A ground-state bootstrap for the Heisenberg chain in a field

Each site n ∈ ℤ has a spin ½, with Pauli matrices Xₙ, Yₙ, Zₙ, and

H = Σₙ [XₙXₙ₊₁ + YₙYₙ₊₁ + ZₙZₙ₊₁ − Zₙ].

Without a trial state, bound ⟨Zₙ⟩ and the energy per site, e, in every translation-invariant ground state.

Bounds are rounded outwards (lower ones down, upper ones up). Widths and percentages come from the printed bounds.

A ground state is stationary and no local operator A can lower its energy, so ⟨[H, A]⟩ = 0 and ⟨A†[H, A]⟩ ≥ 0. Here

[H, Xₙ] = 2i(−Yₙ − Yₙ₋₁Zₙ + Zₙ₋₁Yₙ + YₙZₙ₊₁ − ZₙYₙ₊₁),
[H, Yₙ] = 2i(Xₙ + Xₙ₋₁Zₙ − Zₙ₋₁Xₙ − XₙZₙ₊₁ + ZₙXₙ₊₁),
[H, Zₙ] = 2i(−Xₙ₋₁Yₙ + Yₙ₋₁Xₙ + XₙYₙ₊₁ − YₙXₙ₊₁).

A semidefinite program over locally translation-invariant density matrices on three spins gives only ⟨Zₙ⟩ ≥ −1. Each line adds one equation, or the real part of one inequality, rescaled and with its strings translated to the origin. It was picked for its gain and brevity, from up to 12 violated ones tried at that step. Its value at the previous optimum and the program's new bound follow. Any last steps that gained almost nothing are left out.
- A = 2X₁Y₂ + 2Y₁X₂ + iY₁Y₂: ⟨21Z₁ − 5X₁X₂ − 4Y₁Y₂ − 13Z₁Z₂ − 8Z₁Z₃ + 2X₁X₂Z₃ + 2Z₁X₂X₃ + 4Z₁Z₂Z₃⟩ ≥ 4 (was −46.00), and now ⟨Zₙ⟩ ≥ −0.433.
- A = Y₁ + 2iX₂ − Y₂: ⟨9Z₁ − 2X₁X₂ − 3Y₁Y₂ − 7Z₁Z₂ + X₁Z₂X₃ − Y₁Y₂Z₃ + Y₁Z₂Y₃ − Z₁X₂X₃⟩ ≥ 2 (was −2.39), and now ⟨Zₙ⟩ ≥ −0.291.
- A = 2X₁ + 2iY₁ + iZ₁Y₂: ⟨29Z₁ − 8X₁X₂ − 12Y₁Y₂ − 18Z₁Z₂ − 4Y₁Y₃ + 2X₁X₂Z₃ − 2X₁Z₂X₃ + 2Y₁Z₂Y₃ + 2Z₁Y₂Y₃⟩ ≥ 12 (was 6.99), and now ⟨Zₙ⟩ ≥ −0.277.
- A = X₁ + 2iY₁ + Z₁X₂: ⟨16Z₁ − 11X₁X₂ − Y₁Y₂ − 12Z₁Z₂ − 4X₁X₃ + X₁Z₂X₃ + Y₁Y₂Z₃ − Y₁Z₂Y₃ + Z₁X₂X₃⟩ ≥ 8 (was 7.00), and now ⟨Zₙ⟩ ≥ −0.272.

Starting afresh from ⟨Zₙ⟩ ≤ 1:
- A = X₂ − 2iY₂ − 2X₁Z₂: ⟨3Z₁ + 14X₁X₂ + 18Z₁Z₂ + 8X₁X₃ + 2X₁X₂Z₃ + 2X₁Z₂X₃ − 2Y₁Z₂Y₃ + 2Z₁Y₂Y₃⟩ ≤ −4 (was 21.00), and now ⟨Zₙ⟩ ≤ 0.617.
- A = 2X₂ − iY₂ + 2iY₁Z₂: ⟨3Z₁ + 14Y₁Y₂ + 18Z₁Z₂ + 8Y₁Y₃ − 2X₁Z₂X₃ + 2Y₁Y₂Z₃ + 2Y₁Z₂Y₃ + 2Z₁X₂X₃⟩ ≤ −4 (was 13.15), and now ⟨Zₙ⟩ ≤ 0.520.
- A = 2X₁ − iY₁Z₂ + iZ₁Y₂: ⟨5Z₁ + 2X₁X₂ − 7Y₁Y₂ − 7Z₁Z₂ + 2X₁X₃ − 2Y₁Y₃ − 2Z₁Z₃⟩ ≥ 4 (was 3.59), and now ⟨Zₙ⟩ ≤ 0.517.

Starting afresh from e ≤ 2.001:
- A = X₁X₂ + iX₁Y₂ − Y₁Y₂: ⟨7Z₁ − 2X₁X₂ − 2Y₁Y₂ − 5Z₁Z₂ − 2Z₁Z₃ + Y₁Y₂Z₃ + Z₁X₂X₃ + 2Z₁Z₂Z₃⟩ ≥ 2 (was −16.00), and now e ≤ 0.384.
- A = Z₁ − iX₁Y₂ + iY₁X₂: ⟨4X₁X₂ + 4Y₁Y₂ + X₁X₃ + Y₁Y₃ − 2Z₁Z₃⟩ ≤ −2 (was 5.84), and now e ≤ 0.001.
- A = X₂ − iY₂ − 2iZ₁Y₂: ⟨Z₁ − 3X₁X₂ − 5Y₁Y₂ − 4Z₁Z₂ − 2Z₁Z₃ − 2Z₁X₂X₃ − 2Z₁Z₂Z₃⟩ ≥ 1 (was −7.00), and now e ≤ −0.271.

The state may be averaged over complex conjugation and over the Pauli strings that commute with H, which settles many equations. With the remaining ones that fit the window (for single strings A within it), and the inequalities of all A on k adjacent spins, the bounds are as follows. Widths are those of e, relative to the estimate |e| ≈ 1.83091 from the trial state below.

spins | k | equations | ⟨Zₙ⟩ | e | width / |e| | time
3 | 2 | 2 | −0.171 to 0.458 | −2.077 to −1.126 | 52% | 0.08 s
4 | 3 | 10 | −0.102 to 0.342 | −2.001 to −1.482 | 28% | 0.3 s
5 | 3 | 44 | −0.053 to 0.311 | −1.932 to −1.557 | 20% | 0.4 s
6 | 3 | 184 | −0.038 to 0.300 | −1.8946 to −1.571 | 18% | 6 s

A matrix-product state of bond dimension 32 has ⟨Zₙ⟩ = 0.1200 and proves e ≤ −1.83091. On six spins:

conditions | ⟨Zₙ⟩
equations only | −1 to 1
equations, k = 1 | −0.287 to 0.715
equations, k = 2 | −0.081 to 0.414
equations, k = 3 | −0.038 to 0.300
e ≤ −1.83091 only | −0.024 to 0.246
equations, k = 3, e ≤ −1.83091 | −0.024 to 0.242

The interval from commutators, of width 0.338, is 1.3 times wider than the one from the trial energy, of width 0.270. On six spins positivity alone gives e ≥ −1.8956, and commutators raise that to −1.8946, closing about 2% of its gap to −1.83091. Without a trial state, the best bounds are −0.038 ≤ ⟨Zₙ⟩ ≤ 0.300 and −1.8946 ≤ e ≤ −1.571. They come from the first table's row for six spins. The programs' certificates are not printed.